The critical coupling of a confined well in two dimensions

(a) A particle in two dimensions is kept in r < 1, with ∂ψ/∂n = −ψ at r = 1. It has H = p² − λv, with ħ = 1 and v = 1 − r³. Enclose the coupling λ₁ above which it has a negative level with angular momentum ℓ = 1.
(b) As in (a), with v = 1 − r⁴.

Bounds are rounded outwards (lower ones down, upper ones up), and β is rounded up. Gaps and percentages come from the rounded numbers as printed.

(a) Writing ψ = re^(iθ)f(r) makes f a radial function in 4 dimensions, with ∇²f = f″ + 3f′/r and weight r³. The wall sets f′(1) = −2f(1). Let G invert f ↦ −∇²f; here Grⁿ = ((n + 4)/2 − rⁿ⁺²)/((n + 2)(n + 4)). Then 1/λ₁ is the top eigenvalue of the positive Birman–Schwinger operator K = Gv. The trace of K is (Gv)(0) = 1/4 − 1/10 = 3/20, so λ₁ ≥ 20/3 > 6.66.

For f > 0 and g = Kf, −∇²g = vf, so Barta's inequality and the Rayleigh quotient of g give inf f/g ≤ λ₁ ≤ ∫vfg/∫vg². Integrals use ∫rⁿ = 1/(n + 4) with the weight.

With f = 1, vf = 1 − r³ and g = (1/280)h, where h = 42 − 35r² + 8r⁵.
  (42 − 35r² + 8r⁵)(f/g − 20/3) = 700r²/3 − 160r⁵/3 = r²(1 − r)(160/3 + 160r/3 + 160r²/3) + 180r² ≥ 0
  ∫vfh = 21/2 − 35/6 − 6 + 43/9 − 2/3 = 25/9
  ∫vh² = 441 − 490 − 252 + 1225/8 + 1204/3 − 1785/11 − 56 + 312/7 − 64/17 = 2387375/31416
So λ₁ ≥ 20/3 > 6.66 and λ₁ ≤ 280·(25/9)/(2387375/31416) < 10.24.

By the trace, K's other eigenvalues are at most 3/20 − 57297/586432 ≤ 0.053 = β. This f has ∫vf² = 1/4 − 1/7 = 3/28, and Temple's inequality for K gives λ₁ ≥ (∫vfg − β∫vf²)/(∫vg² − β∫vfg) = (5/504 − 0.053·(3/28))/(95495/98520576 − 0.053·(5/504)) > 9.56.

So 9.56 ≤ λ₁ ≤ 10.24, a gap of 6.7% of λ₁ itself. Numerically (uncertified) λ₁ ≈ 10.118. On the same scale the lower bounds 6.66, 6.66 and 9.56 miss it by 34%, 34% and 5.5%, and the upper by 1.2%.

(b) The trace of K is (Gv)(0) = 1/4 − 1/12 = 1/6, so λ₁ ≥ 6.

With f = 1, vf = 1 − r⁴ and g = (1/48)h, where h = 8 − 6r² + r⁶.
  (8 − 6r² + r⁶)(f/g − 6) = 36r² − 6r⁶ = r²(1 − r²)(6 + 6r²) + 30r² ≥ 0
  ∫vfh = 2 − 1 − 1 + 7/10 − 1/14 = 22/35
  ∫vh² = 16 − 16 − 7/2 + 56/5 − 4 − 8/7 + 13/16 − 1/20 = 1859/560
So λ₁ ≥ 6 and λ₁ ≤ 48·(22/35)/(1859/560) = 1536/169 < 9.09.

By the trace, K's other eigenvalues are at most 1/6 − 169/1536 ≤ 0.057 = β. This f has ∫vf² = 1/4 − 1/8 = 1/8, and Temple's inequality for K gives λ₁ ≥ (∫vfg − β∫vf²)/(∫vg² − β∫vfg) = (11/840 − 0.057·(1/8))/(1859/1290240 − 0.057·(11/840)) > 8.59.

So 8.59 ≤ λ₁ ≤ 9.09, a gap of 5.6% of λ₁ itself. Numerically (uncertified) λ₁ ≈ 8.997. On the same scale the lower bounds 6.00, 6.00 and 8.59 miss it by 33%, 33% and 4.5%, and the upper by 1.0%.